Ground-state bootstrap of a soft mode with two components

On the whole of ℝ², with ħ = 1, H = ½(p_x² + p_y²) + V and
  V = (x² + y²) + (x² + y²)² + 0.5(x + y) + 2x.
Bound the ground energy E₀ on both sides.

Bounds, including derived ones, are rounded outwards (lower ones down, upper ones up). Widths and growth factors come from the printed numbers, and keep two significant digits.

Expanded, V = x⁴ + 2x²y² + y⁴ + x² + y² + 2.5x + 0.5y. The partial derivatives of V are
  V_x = 4x³ + 4xy² + 2x + 2.5
  V_y = 4x²y + 4y³ + 2y + 0.5
Stationarity, ⟨[H, O]⟩ = 0, gives
  O = xp_x: ⟨p_x²⟩ = 4⟨x⁴⟩ + 4⟨x²y²⟩ + 2⟨x²⟩ + 2.5⟨x⟩
  O = yp_y: ⟨p_y²⟩ = 4⟨x²y²⟩ + 4⟨y⁴⟩ + 2⟨y²⟩ + 0.5⟨y⟩
  O = p_x: 4⟨x³⟩ + 4⟨xy²⟩ + 2⟨x⟩ + 2.5 = 0
  O = p_y: 4⟨x²y⟩ + 4⟨y³⟩ + 2⟨y⟩ + 0.5 = 0
So E₀ = ⟨ε⟩, with ε = 3x⁴ + 6x²y² + 3y⁴ + 2x² + 2y² + 3.75x + 0.75y.

Every state has ⟨O†O⟩ ≥ 0, and the ground state also has ⟨O†[H, O]⟩ ≥ 0, as O cannot lower its energy. For O = ∂_x + W, with a polynomial W, these are ⟨P⟩ ≥ 0 and ⟨N⟩ ≥ 0, where
  P = xV_x + W² − W_x, N = ½V_xx − 2WV_x + 0.5|∇W|², and likewise in the other variables.

From below:
  O = ∂_x + 1.2 + 1.9x − 0.05y − 0.68x² − 0.67y²: P₁ = 4.4624x⁴ + 4.9112x²y² + 0.4489y⁴ − 2.584x³ + 0.068x²y − 2.546xy² + 0.067y³ + 3.978x² − 0.19xy − 1.6055y² + 8.42x − 0.12y − 0.46
  O = ∂_y + 0.23 − 0.05x + 2.1y − 0.13x² − 0.14y²: P₂ = 0.0169x⁴ + 4.0364x²y² + 4.0196y⁴ + 0.013x³ − 0.546x²y + 0.014xy² − 0.588y³ − 0.0573x² − 0.21xy + 6.3456y² − 0.023x + 1.746y − 2.0471
  ε − 0.49P₁ − 0.5P₂ + 0.01V_x = 0.804974x⁴ + 1.575312x²y² + 0.770239y⁴ + 1.29966x³ + 0.23968x²y + 1.28054xy² + 0.26117y³ + 0.07943x² + 0.1981xy − 0.386105y² − 0.3443x − 0.0642y + 1.27395
This equals 1.19 + vᵀGv, where the positive pivots of G's Gaussian elimination show that it is a sum of squares:
  v = (y², xy, x², y, x, 1), G = [0.770239, 0, 0.74, 0.130585, 0.58, −0.23; 0, 0.095312, 0, 0.06027, 0.005, 0.006; 0.74, 0, 0.804974, 0.11484, 0.64983, −0.23; 0.130585, 0.06027, 0.11484, 0.073895, 0.09305, −0.0321; 0.58, 0.005, 0.64983, 0.09305, 0.53943, −0.17215; −0.23, 0.006, −0.23, −0.0321, −0.17215, 0.08395], pivots ≈ 0.77, 0.095, 0.094, 0.012, 0.011, 0.0058
Hence E₀ ≥ 1.19.

Give weight 1 to x and y and weight 2 to each momentum. Both conditions, for all O up to a total weight, and stationarity, for products of two such O, form a semidefinite program in the moments. Its least and greatest ⟨H⟩ bound E₀, and its duals are checked exactly. The width between the bounds is relative to the zero-point energy, E₀ − min V ≈ 2.42.

constraints | free moments | lower | upper | width | seconds
⟨V⟩ with position moments only | 14 | −1.0578 | none | — | 0.01
weight 2, without ⟨O†[H, O]⟩ ≥ 0 | 11 | 1.21 | none | — | 0.01
weight 2 (8 operators) | 15 | 1.21 | 1.64 | 0.18 | 0.03
weight 3 (16 operators) | 33 | 1.3579 | 1.3680 | 0.0042 | 0.07
weight 4 (30 operators) | 50 | 1.3597759 | 1.359812 | 1.5×10⁻⁵ | 0.4
weight 5 (50 operators) | 83 | 1.35977725 | 1.35977726 | 4.1×10⁻⁹ | 2

Trial states give E₀ ≤ 1.3665 (Hartree product) and E₀ ≤ 1.35977726 (44 oscillator states a variable). The bootstrap's upper bound passes the first at weight 4.

With constraints left out at weight 3, each bound's distance from the opposite end of the best interval, [1.35977725, 1.35977726], grows by the factor in brackets:

restriction | lower | upper
momenta appear in no product | 1.3520 (×4.1) | 1.63 (×33)
no O above weight 2 mixes variables | 1.349 (×5.7) | 1.389 (×3.6)
⟨O†O⟩ only without momenta | 0.33 (×550) | 1.431 (×8.7)
⟨O†[H, O]⟩ ≥ 0 only to weight 2, stationarity kept | 1.21 (×80) | 1.64 (×34)
no O of weight 3 acts on y | 1.272 (×47) | 1.52 (×19)

The same constraints bound other means. The further columns are uncertified.

mean of | certified at weight 3 | a loose optimum at weight 2, without ⟨O†[H, O]⟩ ≥ 0 | Hartree product state
x | [−0.4382, −0.4350] | −0.41 | −0.43
y | [−0.08764, −0.08700] | −0.082 | −0.085
x² | [0.3809, 0.3842] | 0.37 | 0.38
y² | [0.2134, 0.2159] | 0.24 | 0.21
xy | [0.0339, 0.0361] | 0.028 | 0.037
x⁴ | [0.3365, 0.3418] | 0.30 | 0.33
p_x² | [1.327, 1.339] | 1.20 | 1.33

The covariance of x and y is in [−0.0046, −0.0017], so they are anticorrelated. The variance of y is at least 0.205, so the dipole sum rule makes its polarizability at least 4 × 0.205² ≥ 0.168. The harmonic approximation min V + ½Σω, with min V ≈ −1.0578 and ω ≈ 1.949, 2.720, gives 1.2767, which is provably too low.